A one-dimensional mixture of two Bose gases with contact repulsion

Spinless particles fill an infinite line, with ħ = 1, total density 1 and pair potentials λc δ(x − x′). We bound the ground-state energy per particle, E, at λ = 0.05, 0.1, 0.5 and 10.

Species | Density | Mass | c with A | c with B
A (boson) | 0.1 | 1 | 6 | 5
B (boson) | 0.9 | 1 | 5 | 8

Bounds on E and e(γ) are rounded outwards (lower ones down, upper ones up). Gaps come from the printed numbers.

A Lieb–Liniger gas of density n, inverse mass μ and coupling g has the energy density μn³e(γ)/2, with γ = g/(μn). Here e rises from γ at weak coupling to π²/3, and is enclosed from its integral equation, at the unrounded γ. The lowest state of any symmetry is bosonic, so this is a lower bound for any set of species that share μ and g. Split H into such pieces, where the μ's of those that hold a species add to at most its 1/mass, and the g's of those that hold a pair to at most its λc. The pieces' energies add to a lower bound.

λ | Piece | n | μ | g | γ | e(γ) ≥ | Energy
0.05 | AB | 1 | 0.65 | 0.25 | 0.385 | 0.29289 | 0.095189
0.05 | A | 0.1 | 0.35 | 0.05 | 1.43 | 0.83279 | 0.000146
0.05 | B | 0.9 | 0.35 | 0.15 | 0.476 | 0.35127 | 0.044813
So E ≥ 0.14014.
0.1 | AB | 1 | 0.65 | 0.5 | 0.769 | 0.5206 | 0.16920
0.1 | A | 0.1 | 0.35 | 0.1 | 2.86 | 1.313 | 0.00023
0.1 | B | 0.9 | 0.35 | 0.3 | 0.952 | 0.6156 | 0.07854
So E ≥ 0.2479.
0.5 | AB | 1 | 0.67 | 2.5 | 3.73 | 1.5274 | 0.51168
0.5 | A | 0.1 | 0.33 | 0.5 | 15.2 | 2.5776 | 0.00043
0.5 | B | 0.9 | 0.33 | 1.5 | 5.05 | 1.7771 | 0.21376
So E ≥ 0.7258.
10 | AB | 1 | 1 | 50 | 50.0 | 3.042 | 1.52100
So E ≥ 1.5210. Unused coupling: AA 10, BB 30.

From above, a group of species shares one Lieb–Liniger wavefunction, with μ averaged over its particles and g over its pairs. Groups that overlap are independent, and add the mean field λc n n′ for each two of their species.

λ | Group | n | μ | g | γ | e(γ) ≤ | Energy
0.05 | AB | 1 | 1 | 0.372 | 0.372 | 0.28462 | 0.142310
So E ≤ 0.14231.
0.1 | AB | 1 | 1 | 0.744 | 0.744 | 0.5071 | 0.25355
So E ≤ 0.2536.
0.5 | AB | 1 | 1 | 3.72 | 3.72 | 1.5251 | 0.76255
So E ≤ 0.7626.
10 | AB | 1 | 1 | 74.4 | 74.4 | 3.1201 | 1.56005
So E ≤ 1.5601.

Method | λ = 0.05 | λ = 0.1 | λ = 0.5 | λ = 10
E ≥, pieces of one species (0.02 s per λ) | 0.12146 | 0.2136 | 0.6106 | 1.1486
E ≥, pieces of up to two species (0.03 s) | 0.14014 | 0.2479 | 0.7258 | 1.5210
E ≤, all independent | 0.14397 | 0.2587 | 0.8358 | 5.6487
E ≤, one group | 0.14231 | 0.2536 | 0.7626 | 1.5601
E ≤, all apart | 0.14789 | 0.2627 | 0.7799 | 1.5633
E ≤, best grouping | 0.14231 | 0.2536 | 0.7626 | 1.5601
best gap/upper bound | 1.5% | 2.2% | 4.8% | 2.5%